Spin conditions in density-matrix bounds: HPNH⁺, (7e, 7o)

The model geometry is planar Cs, with these bond lengths in Å: P–N 1.53; N–H1 1.03; P–H2 1.46. Angles: H1–N–P 152°, H2–P–N 100°. Dihedral: H1–N–P–H2 180°. H is the Coulomb Hamiltonian of 7 electrons in the 7 natural orbitals of a ²A′ CASSCF/cc-pVDZ solution, with 8 inner orbitals (7 a′, 1 a″) kept full. This finite model is defined by its integrals in double precision, and its lower bounds say nothing about the continuum.

Orbitals (Cs labels; main atomic weights; outer means beyond the valence shells):
1 (a′): σ(P–N); N 2p 41%, P 3p 26%, N 2s 23%
2 (a′): in-plane π(P–N); P 3p 43%, N 2p 31%
3 (a″): π(P–N); N 2p 65%, P 3p 34%
4 (a′): in-plane π*(P–N); N 2p 59%, P 3p 19%
5 (a″): π*(P–N); P 3p 61%, N 2p 34%
6 (a′): σ*(P–N); P 3p 49%, N 2p 17%, non-valence 16%
7 (a′): partly outer

The determinant Φ with occupations |2221000⟩ and unpaired spins up lies at −395.9788 hartree. E is H's lowest doublet eigenvalue, in millihartree (mEh) from there, and −E will be called the correlation energy. How much does each way of imposing the spin tighten the lower bound, and can the bounds order the doublet and the quartet of this H?

Energy bounds are rounded outwards (lower ones down, upper ones up). The gaps and percentages that follow come from the printed numbers.

⟨H⟩ is linear in the one- and two-electron density matrices (the moments), so its minimum under conditions that every state obeys is a lower bound, here certified in interval arithmetic. The minimizing moments are called the optimum. With annihilators a, occupations n = a†a and their total N, ⟨B†B⟩ ≥ 0 for any linear combination B of monomials aa (D), a†a† (Q) or a†a (G). For aaa (T1) or a†aa (T2), the three-electron terms cancel in ⟨B†B + BB†⟩ ≥ 0. T2′ is ⟨B†B + CC†⟩ ≥ 0, where C is of type a†aa and B adds single annihilators to it.

Full CI (404 ²A′ functions) gives a state Ψ with the leading weights |2221000⟩ 0.925, |2201200⟩ 0.021, |2112100⟩ 0.016, |2121010⟩ 0.0055, |1211110⟩ 0.0050, |2121001⟩ 0.0030 and occupations 1.979, 1.960, 1.922, 1.016, 0.080, 0.027, 0.017. Ψ proves E ≤ −109.229 and is numerically exact, so a lower bound's gap to that is its own slack. The lowest quartet (⁴A′, led by |2211100⟩ 0.957, |2111110⟩ 0.0083) is at most 118.405 and the lowest sextet (⁶A′, led by |2111110⟩ 0.968, |2111101⟩ 0.013) is at most 662.1.

With only ⟨X(N − 7)⟩ = 0, for X = 1 or a†a, every spin is admitted. ⟨X(S_z − 1/2)⟩ = 0 admits every S ≥ 1/2. ⟨S²⟩ = 3/4 can also be put on spin-averaged moments. One can also fix ⟨S²⟩ together with any S_z of the doublet. In the top component, S_z = 1/2, which is Ψ's and has 4 ↑ and 3 ↓ electrons, ⟨S₋S₊⟩ = 3/4 − 1/2×3/2 = 0, so ⟨XS₊⟩ = 0 as well.

Lower bounds on E, with gaps over the correlation energy (– was not run):
imposed | moments | DQG | DQG+T1 | DQG+T1+T2′ | seconds | ⟨S²⟩ at DQG
no spin | 365 | −127.55 (17%) | −117.45 (7.5%) | −110.434 (1.1%) | 0.09/0.2/1.3 | 0.67
S², averaged | 365 | −126.21 (16%) | −116.78 (6.9%) | −110.359 (1.0%) | 0.08/0.2/1.2 | 0.75
S_z = 1/2 alone | 923 | −118.60 (8.6%) | −113.44 (3.9%) | – | 0.5/0.9 | 0.76
S², S_z = 1/2, S₊ | 923 | −118.36 (8.4%) | −113.30 (3.7%) | −109.654 (0.39%) | 0.5/1.0/6.8 | 0.75

The top component closes 46% of the averaged DQG gap.

With S_z = 1/2 alone, the DQG optimum breaks ⟨XS₊⟩ = 0 for X = a†₄↓a₄↑.
term of XS₊ | Ψ | that optimum
a†₁↑a†₄↓a₄↑a₁↓ | 0.000 | 0.000
a†₂↑a†₄↓a₄↑a₂↓ | −0.003 | −0.003
a†₃↑a†₄↓a₄↑a₃↓ | 0.000 | 0.001
n₄↓ − n₄↑n₄↓ | 0.008 | 0.013
a†₄↓a†₅↑a₅↓a₄↑ | −0.001 | −0.001
a†₄↓a†₆↑a₆↓a₄↑ | −0.002 | −0.003
a†₄↓a†₇↑a₇↓a₄↑ | −0.001 | −0.002
sum | 0.001 (0 before rounding) | 0.005

Even in the top component, the DQG optimum violates T1, for example on orbitals 2 [in-plane π(P–N)], 3 [π(P–N)] and 5 [π*(P–N)]. Take B₁ = a₅↓a₂↓a₂↑ and B₂ = a₅↓a₃↓a₃↑ (braces are anticommutators).
rounded mean of | Ψ | DQG
{B₁†, B₁} = n₂↑n₂↓n₅↓ + (1−n₂↑)(1−n₂↓)(1−n₅↓) = 1 − n₂↑ − n₂↓ − n₅↓ + n₂↑n₂↓ + n₂↑n₅↓ + n₂↓n₅↓ | 0.0300 | 0.0318
{B₂†, B₂} = n₃↑n₃↓n₅↓ + (1−n₃↑)(1−n₃↓)(1−n₅↓) | 0.0016 | −0.0003
{B₁†, B₂} = [n₅↓ + (1−n₅↓)]a†₂↑a†₂↓a₃↓a₃↑ = a†₂↑a†₂↓a₃↓a₃↑ | 0.0052 | 0.0080
The last column's −0.0003 for B₂ is already impossible, and the cross term makes it worse. For B = B₁ − 3B₂, ⟨B†B + BB†⟩ = 0.0318 − 9×0.0003 − 6×0.0080 = −0.0189, against 0.0132 in Ψ. Alone, this 2×2 block gives E ≥ −118.32, closing 0.4% of the gap.

There too, the DQG optimum violates T2, for example on orbitals 1 [σ(P–N)], 5 [π*(P–N)], 6 [σ*(P–N)] and 7 [partly outer]. Take B₁ = a†₅↑a₇↓a₁↓ and B₂ = a†₅↑a₆↓a₁↓.
rounded mean of | Ψ | DQG
{B₁†, B₁} = n₁↓(1−n₅↑)n₇↓ + (1−n₁↓)n₅↑(1−n₇↓) = n₅↑ − n₁↓n₅↑ + n₁↓n₇↓ − n₅↑n₇↓ | 0.0043 | 0.0040
{B₂†, B₂} = n₁↓(1−n₅↑)n₆↓ + (1−n₁↓)n₅↑(1−n₆↓) | 0.0038 | 0.0011
{B₁†, B₂} = [n₁↓(1−n₅↑) − (1−n₁↓)n₅↑]a†₇↓a₆↓ = (n₁↓ − n₅↑)a†₇↓a₆↓ | 0.0029 | 0.0033
In the last column the cross term's size exceeds the Cauchy–Schwarz limit √(0.0040×0.0011) = 0.0021. For B = B₁ − B₂, ⟨B†B + BB†⟩ = 0.0040 + 0.0011 − 2×0.0033 = −0.0015, against 0.0023 in Ψ. Alone, this 2×2 block gains next to nothing.

With averaged moments, the DQG optimum violates T1, for example on orbitals 3 [π(P–N)], 4 [in-plane π*(P–N)] and 5 [π*(P–N)]. Take B₁ = a₅↑a₄↑a₃↓ and B₂ = a₅↑a₄↓a₃↑.
rounded mean of | averaged Ψ | DQG
{B₁†, B₁} = n₃↓n₄↑n₅↑ + (1−n₃↓)(1−n₄↑)(1−n₅↑) = 1 − n₃↓ − n₄↑ − n₅↑ + n₃↓n₄↑ + n₃↓n₅↑ + n₄↑n₅↑ | 0.014 | 0.010
{B₂†, B₂} = n₃↑n₄↓n₅↑ + (1−n₃↑)(1−n₄↓)(1−n₅↑) | 0.003 | 0.000
{B₁†, B₂} = [n₅↑ + (1−n₅↑)]a†₃↓a†₄↑a₄↓a₃↑ = a†₃↓a†₄↑a₄↓a₃↑ | 0.000 | 0.010
In the last column B₂ has a mean square of about zero, which by Cauchy–Schwarz leaves no room for such a cross term. For B = B₁ − B₂, ⟨B†B + BB†⟩ = 0.010 + 0.000 − 2×0.010 = −0.010, against 0.017 in the averaged Ψ.

The quartet is bounded with averaged moments and ⟨S²⟩ = 15/4. With the top component's bounds and the two trial energies, that encloses its height above the doublet.
conditions | quartet ≥ | at least | at most
DQG | 95.4 | 95.4 − (−109.229) = 204.629 | 118.405 − (−118.36) = 236.765
DQG+T1 | 111.85 | 111.85 − (−109.229) = 221.079 | 118.405 − (−113.30) = 231.705
DQG+T1+T2′ | 114.76 | 114.76 − (−109.229) = 223.989 | 118.405 − (−109.654) = 228.059
DQG proves that the doublet is the lower of the two in these orbitals, and the last rung pins the splitting to a width of 4.070, or 1.8% of the trial energies' difference.